20 bosons with Coulomb and harmonic forces in 2D

In the 2D continuum (ħ = 1), 20 bosons have H = Σ pᵢ²/2 + Σ (−1/rᵢⱼ + 2rᵢⱼ²), with 190 pairs. Bound the lowest energy E at zero total momentum.

Final and intermediate bounds are rounded outwards (lower ones down, upper ones up), with their coefficients rounded in the safe direction. Gaps come from the printed numbers.

1. Hall and Post's identity. At zero total momentum Σ pᵢ² = Σ (pᵢ − pⱼ)²/20, so H is 1/10 of a sum over pairs of h = −∇² − 10/r + 20r².

2. A Coulomb envelope. Positive powers of r are convex in 1/r, so they lie above their tangents, and −∇² − g/r ≥ −g²/(2ℓ + 1)² at angular momentum ℓ.
Touching at r = 0.05, h ≥ −∇² + 0.15 − 10.005/r ≥ 0.15 − 10.005²/1 ≥ −100.0.
So E ≥ 19(−100.0) = −1900.

3. Local energies. If φu > 0 and Q = r(h − ε)(φu)/φ ≥ 0, then h ≥ ε at that angular momentum, by Barta's inequality. The polynomial u is the series solution of Q = 0, cut off and rounded down.
ε = −150, φ = exp(−11r − 1.1r²): Q = −ru″ − (1 − 22r − 4.4r²)u′ + (1 + 33.4r − 48.4r² + 15.16r³)u.
Then u = 1 + r gives Q ≥ 56.4r − 10.6r² − 33.3r³ + 15.1r⁴ ≥ r(r − 1.7)²(18.0 + 15.1r), term by term.
ε = −125, φ = exp(−11r − 1.1r²): Q = −ru″ − (1 − 22r − 4.4r²)u′ + (1 + 8.4r − 48.4r² + 15.16r³)u.
Then u = 1 + r + 7.8r² gives Q ≥ 0.2r + 315r² + 100r³ − 363r⁴ + 118r⁵ ≥ r²(r − 1.903)²(86.108 + 118r), term by term.
ε = −111, φ = exp(−11r − 1.1r²): Q = −ru″ − (1 − 22r − 4.4r²)u′ + (1 − 5.6r − 48.4r² + 15.16r³)u.
Then u = 1 + r + 4.35r² + 16.2r³ gives Q ≥ 0.35r² + 1066r³ − 72.26r⁴ − 718.2r⁵ + 245.5r⁶ ≥ r³(r − 2.00)²(263.8 + 245.5r), term by term.
ε = −100.5, φ = exp(−11r − 1.1r²): Q = −ru″ − (1 − 22r − 4.4r²)u′ + (1 − 16.1r − 48.4r² + 15.16r³)u.
Then u = 1 + r + 1.7r² + 1.8r³ + 4.6r⁴ gives Q ≥ 0.1r + 0.2r² + 1.35r³ + 337r⁴ − 54.5r⁵ − 196r⁶ + 69.7r⁷ ≥ r⁴(r − 2.005)²(83.497 + 69.7r), term by term.
The first polynomial gives E ≥ 19(−150) = −2850, and the last E ≥ 19(−100.5) = −3819/2 ≥ −1910.

4. A trial state. With all 20 in exp(−r²/2), the relative motion has the oscillator energy 19, half of it kinetic, and Σ⟨1/rᵢⱼ⟩ = 190·√(π/2) ≥ 238.12 and Σ⟨rᵢⱼ²⟩ = 190·2 = 380.

5. The upper bound. Stretching that state by t gives ⟨H⟩ ≤ 19/(2t²) − 238.12/t + 760t². At t = 0.08, E ≤ −1487.

Result: −1900 ≤ E ≤ −1487. Relative to the trial state's kinetic energy, (19/2)/0.08² ≈ 1480, the gaps are 27.9% (Coulomb envelope), 92.1% (first polynomial) and 28.6% (last polynomial). The pair's numerical solution, which guided each ε, would give −1894 (uncertified).

Second case. 20 bosons have H = Σ pᵢ²/2 + Σ (−1/rᵢⱼ + 8rᵢⱼ²), with 190 pairs.

1. Hall and Post's identity. At zero total momentum Σ pᵢ² = Σ (pᵢ − pⱼ)²/20, so H is 1/10 of a sum over pairs of h = −∇² − 10/r + 80r².

2. A Coulomb envelope.
Touching at r = 0.05, h ≥ −∇² + 0.6 − 10.02/r ≥ 0.6 − 10.02²/1 ≥ −99.9.
So E ≥ 19(−99.9) ≥ −1899.

3. Local energies.
ε = −140, φ = exp(−11r − 2.2r²): Q = −ru″ − (1 − 22r − 8.8r²)u′ + (1 + 27.8r − 96.8r² + 60.64r³)u.
Then u = 1 + r gives Q ≥ 50.8r − 60.2r² − 36.2r³ + 60.6r⁴ ≥ r(r − 0.81)²(61.9 + 60.6r), term by term.
ε = −106, φ = exp(−11r − 2.2r²): Q = −ru″ − (1 − 22r − 8.8r²)u′ + (1 − 6.2r − 96.8r² + 60.64r³)u.
Then u = 1 + r + 4.2r² gives Q ≥ 94.8r² + 11.7r³ − 346r⁴ + 254r⁵ ≥ r²(r − 0.90)²(111 + 254r), term by term.
ε = −99.5, φ = exp(−11r − 2.2r²): Q = −ru″ − (1 − 22r − 8.8r²)u′ + (1 − 12.7r − 96.8r² + 60.64r³)u.
Then u = 1 + r + 2.57r² + 1.66r³ gives Q ≥ 0.02r + 0.01r² + 87.65r³ − 165.4r⁴ − 4.844r⁵ + 100.6r⁶ ≥ r³(r − 0.76)²(148 + 100.6r), term by term.
The first polynomial gives E ≥ 19(−140) = −2660, and the last E ≥ 19(−99.5) = −3781/2 ≥ −1891.

4. A trial state. As in the last case.

5. The upper bound. Stretching that state by t gives ⟨H⟩ ≤ 19/(2t²) − 238.12/t + 3040t². At t = 0.08, E ≤ −1472.

Result: −1891 ≤ E ≤ −1472. Relative to the trial state's kinetic energy, (19/2)/0.08² ≈ 1480, the gaps are 28.9% (Coulomb envelope), 80.3% (first polynomial) and 28.3% (last polynomial). The pair's numerical solution would give −1878 (uncertified).